A particle in an octomino

A B · ·
C · · ·
D · · ·
E F G H

A to H are unit squares. Bound the lowest eigenvalue λ of the continuum −∇² in the lettered region, with ψ = 0 on its walls. Then bound the probabilities of some well-occupied squares.

Bounds, including those on probabilities, are rounded outwards (lower ones down, upper ones up). Gaps and the probabilities' ranges come from the printed bounds.

Enlarging the region lowers λ, so the enclosing 4×4 box gives λ ≥ π²(1/16 + 1/16) ≥ 1.233. Rounding it into a disc of the same area 8 also lowers it (Faber–Krahn), so λ ≥ 2.4048²π/8 ≥ 2.271. Along a wall-to-wall chord of length ℓ, the kinetic energy is at least π²/ℓ² per unit probability. Summed over the axis-parallel chords through a point, 1/ℓ² is 1/16 + 1/16 = 1/8 in E; 1/16 + 1/4 = 5/16 in A; 1/16 + 1 = 17/16 in C, D, F, G and H; 1/4 + 1 = 5/4 in B. So λ ≥ π²/8 ≥ 1.233.

The inscribed 1×4 rectangle ACDE gives λ ≤ 17π²/16 ≤ 10.49. A better trial state mixes the normalized ground states of three rectangles, each extended by zero: u₁ on ACDE (1×4, level 10.49), u₂ on EFGH (4×1, level 10.49) and u₃ on AB (2×1, level 12.34). Where they overlap, (∫uᵢuⱼ, ∫∇uᵢ·∇uⱼ) is (0.0576, 0.0712) for u₁u₂; (0.144, 0.445) for u₁u₃. These are rounded to the safe side, and ψ = 10u₁ + 7u₂ + 4u₃ has ∫ψ² ≥ 184.584 and ∫|∇ψ|² ≤ 1806.018, so λ ≤ 9.785.

Hersch's method gives each shared edge its own number p, and adds p∫ψ² over that edge to the energy on one side and −p∫ψ² on the other, which changes nothing in total. Each square then separates into intervals with these Robin coefficients at their ends (∞ at walls), and λ is at least the lowest square's level. The table gives each interval's two coefficients and its ground state, with rounded constants and coordinates measured within the square, and adds up the exact levels, each rounded down.

square | x ends: ground state | y ends: ground state | level ≥
A | (∞, 1.4): sin(2.15x) | (0.8, ∞): sin(1.96(1−y)) | 4.61 + 3.83 = 8.44
B | (−1.4, ∞): sinh(1.14(1−x)) | (∞, ∞): sin(πy) | −1.31 + 9.86 = 8.55
C | (∞, ∞): sin(πx) | (−0.3, −0.8): cosh(1.14y − 0.27) | 9.86 − 1.30 = 8.56
D | (∞, ∞): sin(πx) | (−1, 0.3): cosh(1.13(1−y) + 0.27) | 9.86 − 1.28 = 8.58
E | (∞, 1.2): sin(2.09x) | (∞, 1): sin(2.03y) | 4.37 + 4.11 = 8.48
F | (−1.2, 1.2): exp(−1.2x) | (∞, ∞): sin(πy) | −1.44 + 9.86 = 8.42
G | (−1.2, 1.4): sinh(1.18(1−x) + 1.2) | (∞, ∞): sin(πy) | −1.40 + 9.86 = 8.46
H | (−1.4, ∞): sinh(1.14(1−x)) | (∞, ∞): sin(πy) | −1.31 + 9.86 = 8.55

Hence λ ≥ 8.42, set by F. Subdividing tightens this. Each row below uses the optimal p on its grid for the lower bound, and Rayleigh–Ritz with piecewise biquadratic functions for the upper one. Graded parts grow as 1:3:5:… from both ends.

parts per side | numbers p | functions | lower | upper | gap/upper | time
1 | 7 | 15 | 8.50 | 9.34 | 9.0% | 6 ms
2 equal | 46 | 93 | 8.69 | 9.21 | 5.6% | 10 ms
4 equal | 220 | 441 | 8.90 | 9.14 | 2.6% | 30 ms
8 equal | 952 | 1905 | 9.013 | 9.114 | 1.1% | 90 ms
8 graded | 952 | 1905 | 9.056 | 9.106 | 0.55% | 90 ms
16 graded | 3952 | 7905 | 9.089 | 9.104 | 0.16% | 0.4 s

The certificate's 8.42 closes 90% of the gap between Faber–Krahn's 2.271 and the upper bound 9.104.

Add a potential ±v where the ground state has probability P. As a trial state it gives λ(±v) ≤ λ ± vP, so with λ ≤ 9.104, Hersch's lower bounds on λ(+v) and λ(−v) confine P.

place | v | λ(+v) ≥ | λ(−v) ≥ | proved range of P | best trial state
E | 0.5 | 9.210 | 8.880 | 21.2% to 44.8% | 33.7%
D | 1 | 9.249 | 8.832 | 14.5% to 27.2% | 20.7%
F | 0.5 | 9.145 | 8.987 | 8.2% to 23.4% | 15.6%
C | 0.5 | 9.128 | 9.003 | 4.8% to 20.2% | 12.2%